Spectral gap of a quantum graph with 13 vertices and 19 wires

The wires are AC, AH, BE, BH, IJ of length 1; CD, DF, DL, EH, FH, GI, IK, KM of length 2; AB, CF, CJ, CK, EG, GJ of length 3. The Hamiltonian is −d²/dx², with ψ continuous and outgoing slopes that add up to zero at each vertex, so λ₁ = 0. Bound the gap λ₂. Which wire's length matters most?

Bounds are rounded outwards (lower ones down, upper ones up). Percentages and ratios come from the printed bounds.

Cutting DL or KM disconnects the graph, so rearrangement compares it only with an interval of the same length 39 (Nicaise): λ₂ ≥ π²/1521 ≥ 0.00648.

From above, take ψ linear on each wire, with A = −5, B = −5, C = −3, D = −9, E = −3, F = −8, G = 8, H = −6, I = 10, J = 9, K = 10, L = −11, M = 12.

wire | ℓ | ∫ψ′² | ∫ψ | ∫ψ²
AB | 3 | 0 | −15 | 75
AC | 1 | 4 | −4 | 49/3
AH | 1 | 1 | −11/2 | 91/3
BE | 1 | 4 | −4 | 49/3
BH | 1 | 1 | −11/2 | 91/3
CD | 2 | 18 | −12 | 78
CF | 3 | 25/3 | −33/2 | 97
CJ | 3 | 48 | 9 | 63
CK | 3 | 169/3 | 21/2 | 79
DF | 2 | 1/2 | −17 | 434/3
DL | 2 | 2 | −20 | 602/3
EG | 3 | 121/3 | 15/2 | 49
EH | 2 | 9/2 | −9 | 42
FH | 2 | 2 | −14 | 296/3
GI | 2 | 2 | 18 | 488/3
GJ | 3 | 1/3 | 51/2 | 217
IJ | 1 | 1 | 19/2 | 271/3
IK | 2 | 0 | 20 | 200
KM | 2 | 2 | 22 | 728/3
all | 39 | 586/3 | −1/2 | 1933

With its mean removed, λ₂ ≤ (586/3)/(1933 − (−1/2)²/39) = 30472/301547 ≤ 0.1011.

On all such functions, ∫ψ′² − 0.099∫ψ² has the diagonal (2.168, 2.168, 2.104, 1.302, 1.635, 1.102, 0.9027, 2.802, 1.835, 1.436, 1.102, 0.434, 0.434) and the off-diagonals −1.0165 for ℓ = 1, −0.533 for ℓ = 2 and −0.3828 for ℓ = 3. Of its pivots 2.17, 2.10, 1.61, 1.13, 1.14, 0.624, 0.774, −1.04, 1.54, 0.615, 0.901, 0.131, 0.019, one is negative, so these functions' gap exceeds 0.099. The rest of a general ψ vanishes at the vertices, adds its energy without a cross term, and costs at least π²/9. By Cauchy–Schwarz, 1/λ₂ ≤ 1/0.099 + 9/π², so λ₂ ≥ 0.09080. Dividing the wires into equal elements, the same two arguments give:

length | nodes | lower | upper | width/upper | time
1 | 33 | 0.09640 | 0.09737 | 1.0% | 2 ms
1/2 | 72 | 0.09653 | 0.09678 | 0.26% | 4 ms
1/4 | 150 | 0.096570 | 0.096630 | 0.062% | 20 ms
1/8 | 306 | 0.096578 | 0.096594 | 0.017% | 60 ms

On a wire of length ℓ, a solution of energy k² is fixed by its end values, which allows an exact count. The number of levels below k² is Σ⌊kℓ/π⌋ plus the number of negative Gaussian pivots of the vertex matrix with diagonal Σ cot kℓ and off-diagonals −1/sin kℓ.

Here every kℓ is below π, so only the pivots count.

k | pivots, A to M | count
0.31077 | 6.97, 6.75, 5.15, 3.62, 3.65, 1.97, 2.45, −3.57, 4.94, 1.90, 2.85, 0.390, 0.00016 | 1
0.31078 | 6.97, 6.75, 5.15, 3.62, 3.65, 1.97, 2.45, −3.57, 4.94, 1.90, 2.85, 0.389, −0.00015 | 2

The count alone gives 0.0965779 ≤ λ₂ ≤ 0.0965843, and its lower bound is 15 times the first one. The elements' best lower bound is sharper, so in all 0.096578 ≤ λ₂ ≤ 0.0965843.

Shortening a wire cannot lower λ₂. Here each in turn loses a length of 1/2.

wire | trial ψ at its vertices | new λ₂ ≥ | new λ₂ ≤ | change of midpoint
CK | −3, 10 | 0.10159 | 0.10160 | +5.2%
CJ | −3, 9 | 0.10095 | 0.10096 | +4.5%
EG | −3, 8 | 0.10072 | 0.10073 | +4.3%
CD | −3, −9 | 0.099992 | 0.099993 | +3.5%
CF | −3, −8 | 0.098358 | 0.098359 | +1.8%
EH | −3, −6 | 0.097603 | 0.097604 | +1.1%
AC | −5, −3 | 0.097855 | 0.097856 | +1.3%
BE | −5, −3 | 0.098052 | 0.098053 | +1.5%
DL | −9, −11 | 0.099180 | 0.099181 | +2.7%
FH | −8, −6 | 0.098230 | 0.098231 | +1.7%
GI | 8, 10 | 0.098937 | 0.098938 | +2.4%
KM | 10, 12 | 0.099362 | 0.099363 | +2.9%
AH | −5, −6 | 0.097395 | 0.097397 | +0.84%
BH | −5, −6 | 0.097426 | 0.097427 | +0.88%
DF | −9, −8 | 0.098536 | 0.098537 | +2.0%
GJ | 8, 9 | 0.098642 | 0.098643 | +2.1%
IJ | 10, 9 | 0.099205 | 0.099206 | +2.7%
AB | −5, −5 | 0.097242 | 0.097244 | +0.69%
IK | 10, 10 | 0.099052 | 0.099053 | +2.6%

Among these, the largest rise is 5.2%, for CK.